Strictly correlated electrons in Ni⁸⁺ 1s² (2s,2p)⁸ (3s,3p)⁸ 3d²

In the continuum and atomic units, Ni⁸⁺ is given a spherical model density ρ by Slater's rules, with ζ rounded to two decimals. Each shell's radial distribution is ∝ r²ⁿ exp(−2ζr): 1s² has n = 1, ζ = 28 − 0.3 = 27.7; (2s,2p)⁸ has n = 2, ζ = (28 − 7·0.35 − 2·0.85)/2 → 11.93; (3s,3p)⁸ has n = 3, ζ = (28 − 7·0.35 − 8·0.85 − 2)/3 → 5.58; 3d² has n = 3, ζ = (28 − 0.35 − 18)/3 → 3.22. Pairs at distance d repel with w = 1/d. V is the least mean repulsion of any plan, a joint distribution of the 20 positions with density ρ.

Bounds on V and on integrals are rounded outwards (lower ones down, upper ones up), and percentages come from the printed numbers unless stated otherwise. The tangent's constant term is rounded down, and each ⟨1/r⟩_k is rounded up.

Per electron, the shells have
shell | ⟨1/r⟩ | ⟨r⟩ | ⟨r²⟩ | mean 1/d with itself and later shells
1s | 27.7 | 0.0542 | 0.00391 | 17.31, 5.848, 1.860, 1.073
2sp | 5.96 | 0.210 | 0.0527 | 4.334, 1.834, 1.072
3sp | 1.86 | 0.627 | 0.450 | 1.440, 1.001
3d | 1.07 | 1.09 | 1.35 | 0.8312
The Hartree energy is U = ½∬ρρ/d ≈ 2·17.31 + 16·5.848 + 16·1.860 + 4·1.073 + 32·4.334 + 64·1.834 + 16·1.072 + 32·1.440 + 16·1.001 + 2·0.8312 ≈ 499.2. The unrounded terms give 499.215, which is used below.

For a closed-form bound, project each position stereographically to a unit vector X in four dimensions, with r = 0.21 on the equator. Then 1/d = cc′/|X − X′| for c² = 0.42/(0.0441 + r²). By its tangent in |X − X′|² near 1.45², 1/|X − X′| is at least 0.7064 + 0.328 X·X′. The pair sums are squares of Σc and ΣcX less self-terms, and a mean square is at least the squared mean. With ∫ρc ≥ 33.78, ∫ρc² ≤ 70.36 and |∫ρcX| ≥ 0.99, this gives V ≥ ½[0.7064(33.78² − 70.36) + 0.328(0.99² − 70.36)] ≥ 366.

A simple plan puts electron k in the k-th concentric shell of unit charge, in a random direction. By Newton's theorem it sees the inner ones as central charges, so V ≤ Σ(k − 1)⟨1/r⟩_k ≤ 1·16.3 + 2·10.5 + 3·7.86 + 4·6.47 + 5·5.54 + 6·4.82 + 7·4.22 + 8·3.68 + 9·3.18 + 10·2.72 + 11·2.34 + 12·2.04 + 13·1.81 + 14·1.62 + 15·1.46 + 16·1.30 + 17·1.15 + 18·0.970 + 19·0.710 ≤ 448.

Upper bounds. The mean number N(r) within r is 1, 2, … at r = 0.0466, 0.0801, 0.113, 0.142, 0.168, 0.194, 0.222, 0.254, 0.293, 0.341, 0.398, 0.460, 0.523, 0.586, 0.653, 0.728, 0.819, 0.942, 1.15. Cut ρ into 2000 thin shells of equal weight, deal them into 100 equally likely configurations, optimize each one's angles and rotate it at random. Placing electrons at N(r) = t, 1 + t, 2 + t, … for 0 < t < 1 gives V ≤ 402.73, the zigzag t, 2 − t, 2 + t, 4 − t, 4 + t, … gives 401.52, and annealing the deal gives 401.37 (11 s).

Lower bounds. Suppose w ≥ g = u(r) + u(r′) + Σ_{l≤L} K_l(r, r′) P_l(cos θ) at all radii and mutual angles θ, where each kernel K_l is positive semidefinite. Summed over all pairs and self-pairs, its term is a sum of squared multipole moments, which average at least those of ρ (zero for l > 0). So V ≥ 19∫ρu + ½∬ρρK₀ − ½Σ∫ρK_l(r, r). A semidefinite program finds g in 20 radial splines, and interval arithmetic checks it everywhere, lowering it slightly where needed. Gaps to the best plan are relative to U − V ≈ 97.8:
L | unknowns | V ≥ | gap | time | g at r = r′ = 0.34
0 | 210 | 315.50 | 88% | 5 s | 1.47
1 | 420 | 387.43 | 14% | 11 s | 2.06 + 0.83 cos θ
2 | 630 | 397.99 | 3.5% | 12 s | 2.24 + 1.10 cos θ + 0.33 P₂
3 | 840 | 400.81 | 0.57% | 19 s | 2.34 + 1.29 cos θ + 0.54 P₂ + 0.14 P₃
4 | 1050 | 400.95 | 0.43% | 24 s | 2.37 + 1.35 cos θ + 0.61 P₂ + 0.20 P₃ + 0.03 P₄
6 | 1470 | no gain | 0.43% | 33 s | 2.37 + 1.35 cos θ + 0.61 P₂ + 0.20 P₃ + 0.03 P₄
Terms of g under 0.005 in size are left out.

So 400.95 ≤ V ≤ 401.37, and rounding outwards, −98.27 ≤ V − U ≤ −97.84. What follows is uncertified. In the best plan, multipole fluctuations account for 5% of the unrounded gap (l = 1), 8% (l = 2), 9% (l = 3) and 3% (l = 4). The rest is any other l, w − g on the plan's pairs, and discretization. The point-charge-plus-continuum model of V − U, −1.451∫ρ^(4/3) + 0.005317∫|∇ρ|²/ρ^(4/3) ≈ −102.70 + 4.88 = −97.82, misses that bracket by at most 0.1% of U − V.

The bound's derivative approximates the Kantorovich potential v = δV/δρ; a trap −v would balance the repulsion. The last three columns are averages over the best plan, for an electron at r and for the count within r:
r | N(r) | ρ | v − v(1.6) | r² × outward force | distance to nearest neighbour | count's variance
0.02 | 0.20 | 4519 | 72.5 | 0.05 | 0.10 | 0.2
0.034 | 0.60 | 2163 | 70.5 | 0.19 | 0.086 | 0.2
0.1 | 2.58 | 242 | 57.6 | 1.89 | 0.11 | 0.3
0.16 | 4.69 | 119 | 47.6 | 3.69 | 0.15 | 0.3
0.22 | 6.92 | 56 | 39.9 | 5.48 | 0.19 | 0.1
0.29 | 8.94 | 22 | 33.0 | 7.32 | 0.24 | 1.3
0.4 | 11.03 | 8.2 | 25.0 | 9.58 | 0.32 | 0.5
0.53 | 13.12 | 4.5 | 18.5 | 11.67 | 0.43 | 1.4
0.67 | 15.24 | 2.5 | 13.6 | 13.52 | 0.53 | 0.8
0.85 | 17.29 | 0.98 | 9.10 | 15.05 | 0.67 | 1.0
1.3 | 19.38 | 0.094 | 2.54 | 17.15 | 1.0 | 0.5
1.6 | 19.77 | 0.024 | 0 | 17.75 | 1.3 | 0.2

How closely the rounded series for g follow w at r = r′ = 0.34:
θ | w | L = 1 | L = 2 | L = 4 | L = 6
15° | 11.27 | 2.86 | 3.60 | 4.40 | 4.40
30° | 5.68 | 2.78 | 3.40 | 3.99 | 3.99
45° | 3.84 | 2.65 | 3.10 | 3.43 | 3.43
60° | 2.94 | 2.48 | 2.75 | 2.87 | 2.87
75° | 2.42 | 2.27 | 2.39 | 2.41 | 2.41
90° | 2.08 | 2.06 | 2.08 | 2.08 | 2.08
105° | 1.85 | 1.85 | 1.82 | 1.85 | 1.85
120° | 1.70 | 1.65 | 1.65 | 1.70 | 1.70
150° | 1.52 | 1.34 | 1.49 | 1.52 | 1.52
180° | 1.47 | 1.23 | 1.47 | 1.46 | 1.46

Each program's dual is a relaxed pair distribution. In any plan 20 + 2⟨Σ_{i<j} P_l(cos θ)⟩ is a mean square, but these distributions need to keep it nonnegative only for l ≤ L:
l | L = 1 | L = 2 | L = 4 | L = 6 | plan
1 | 0.4 | 0.1 | 0.3 | 0.3 | 0.2
2 | −161 | 2.6 | 1.5 | 1.5 | 1.2
3 | 46 | −138 | 3 | 2.7 | 3
4 | 146 | 141 | 20 | 20 | 22
5 | −10 | −5 | 34 | 34 | 30
6 | −72 | 104 | 45 | 39 | 23